A bulk exciton with Rashba coupling in both bands

In effective atomic units, H = ½p² + 0.25(σ_xp_y − σ_yp_x) + 0.2(τ_xp_y − τ_yp_x) − 1/r describes the relative motion at zero total momentum, with Pauli matrices σ and τ for the two carriers and no exchange. Enclose E, the lowest level with J_z = L_z + (σ_z + τ_z)/2 = 1 and odd parity in z, in the 3D continuum.

Bounds are rounded outwards (lower ones down, upper ones up), and each ε up to which W ≥ 0 is proved is rounded down. Gaps and percentages come from the printed numbers.

Without the attraction, H₀ has the lowest band ½p² − √((0.45p_y)² + (0.45p_x)²). Its minimum is at |p| = 0.45, where the energy is E₀ = −0.45²/2 = −0.10125.

Absorbing the coupling into a matrix gauge field costs at most (0.2025 + 0.2025)/2, so the diamagnetic inequality in z > 0 gives E ≥ −0.125 − 0.2025 = −0.3275. Giving 0.26p² to the attraction puts its lowest level in this sector, n = 2, at −0.125/0.52. Then the band of H₀ − 0.26p² starts at −0.45²/0.96 = −27/128. Together, E ≥ −0.4514. From above, the trial function r e^(−λr) with nℓ, m, spin = 2p, 0, ↑↑ has ⟨H⟩ = 0.5λ² − 0.5λ, and λ = 0.5 gives E ≤ −0.125.

To prove E ≥ ε, show that H − ε has no negative eigenvalue. For a share t of the kinetic energy, write H − ε = [t(p² + λ²)/2 − 1/r] + W. The bracket is diagonal in the Sturmians, which are Coulomb functions with the common exponent λ and ⟨1/r⟩ = 1. Its entries are tλn − 1, with n = radial nodes + ℓ + 1, so only the first few are negative. If W ≥ 0, then W ≥ WP(PWP)⁻¹PW for any projector P (Aronszajn), and with P on a few Sturmians that leaves a finite matrix. For one function φ, with w = ⟨s, Wφ⟩ on each Sturmian s, the determinant changes sign, so that one negative eigenvalue is lifted, if ⟨φ, Wφ⟩ + Σw²/(tλn − 1) < 0. Sturmians left out of a table have w = 0.

Take t = 0.46, λ = 0.8 and ε = −0.335. Then the band of H₀ − 0.23p² starts at −0.45²/1.08 = −0.1875. That is at least ε + tλ²/2 = −0.1878, so W ≥ 0. For the single Sturmian φ with nℓ, m, spin = 2p, 0, ↑↑,
  Wφ = [0.864/r + 0.015 + 0.25(σ_xp_y − σ_yp_x) + 0.2(τ_xp_y − τ_yp_x)]φ.
The table has each operator's element between s and φ at λ = 1. By scaling, w is their sum with the weights 0.015/0.8 = 0.01875, 0.25 and 0.2, plus 0.864 for s = φ.
s (nℓ, m, spin) | overlap | σ_xp_y − σ_yp_x | τ_xp_y − τ_yp_x | w | tλn − 1 | w²/(tλn − 1)
2p, 0, ↑↑ | 2 | 0 | 0 | 0.9015 | −0.264 | −3.078
3p, 0, ↑↑ | −1 | 0 | 0 | −0.01875 | 0.104 | 0.0034
3d, 1, ↑↓ | 0 | 0 | −√2 | −0.2828 | 0.104 | 0.7690
3d, 1, ↓↑ | 0 | −√2 | 0 | −0.3536 | 0.104 | 1.202
The last column and ⟨φ, Wφ⟩ = 0.9015 add up to −0.20 < 0. That lifts the bracket's only negative entry, so E ≥ −0.335.

Now P takes all Sturmians with n ≤ N. The upper bound is Rayleigh–Ritz's in the same shells, with its own λ, and both are checked in interval arithmetic.
N | functions | λ | t | lower | upper | gap/binding | seconds, given λ
2 | 1 | 0.8 | 0.46 | −0.335 | −0.12 | 1.5 | 0.008
3 | 4 | 0.75 | 0.41 | −0.287 | −0.191 | 0.68 | 0.008
4 | 9 | 0.75 | 0.35 | −0.259 | −0.229 | 0.21 | 0.008
6 | 25 | 0.75 | 0.328 | −0.24313 | −0.24125 | 0.013 | 0.01
8 | 49 | 0.75 | 0.326 | −0.242211 | −0.242119 | 6.5e-4 | 0.02
11 | 100 | 0.75 | 0.326 | −0.24217043 | −0.24216971 | 5.1e-6 | 0.03
15 | 196 | 0.75 | 0.32 | −0.24217016011 | −0.24217015932 | 5.6e-9 | 0.04
The binding energy obeys 0.14092015932 ≤ E₀ − E ≤ 0.14092016011, and relative gaps use its lower end. The earlier lower bounds fall short of the best upper one by 61% (diamagnetic inequality), 148% (shared kinetic energy) and 66% (one-function projection).

Perturbation theory from −1/8 adds −0.1025 (ℓ = 2) at second order. Its total, −0.2275, is above the best upper bound by 10% of the binding energy.

Keeping only the lowest angular momenta, at N = 8 and the same λ, with t searched afresh:
max ℓ | its weight in ψ at N = 15 (uncertified) | lower | upper
1 | 0.3439 | −0.337 | −0.12
2 | 0.3884 | −0.287 | −0.192
3 | 0.2014 | −0.258 | −0.232
4 | 0.0480 | −0.2464 | −0.2389
5 | 0.0145 | −0.24295 | −0.24148

At N = 8 and λ = 0.75, a small t leaves more Sturmians with tλn < 1, and a large t makes W ≥ 0 fail sooner:
t | 1/(tλ) | W ≥ 0 is proved up to ε = | lower
0.03 | 44.4 | −0.1129 | none found
0.08 | 16.7 | −0.1326 | none found
0.2 | 6.67 | −0.1829 | −0.24254
0.326 | 4.09 | −0.2420 | −0.242211
0.65 | 2.05 | −0.4721 | −0.473

The best Ritz function's moments (uncertified), with the first trial's in brackets, are ⟨1/r⟩ ≈ 0.251 (0.250), ⟨r⟩ ≈ 4.90 (5.00), ⟨σ_xp_y − σ_yp_x⟩ ≈ −0.521 (0), ⟨τ_xp_y − τ_yp_x⟩ ≈ −0.514 (0), ⟨σ_z⟩ ≈ 0.252 (1.00) and ⟨σ·τ⟩ ≈ 0.999 (1.00).

Other levels, bounded the same way:
sector | level | lower | upper | level − E ≥ | ≤
J_z = 0, even mirror parity, even in z | 1 | −0.67702 | −0.67701 | −0.43485 | −0.43483
J_z = 0, odd mirror parity, even in z | 1 | −0.50250 | −0.50249 | −0.26033 | −0.26031
J_z = 1, even in z | 1 | −0.60965 | −0.60963 | −0.36748 | −0.36745

Varying a factor on the coupling:
factor | E₀ | binding at least | at most
0.3 | −0.009113 | 0.12551 | 0.12552
0.7 | −0.04961 | 0.13215 | 0.13216
1 | −0.10125 | 0.14092 | 0.14093
1.4 | −0.1985 | 0.15276 | 0.15277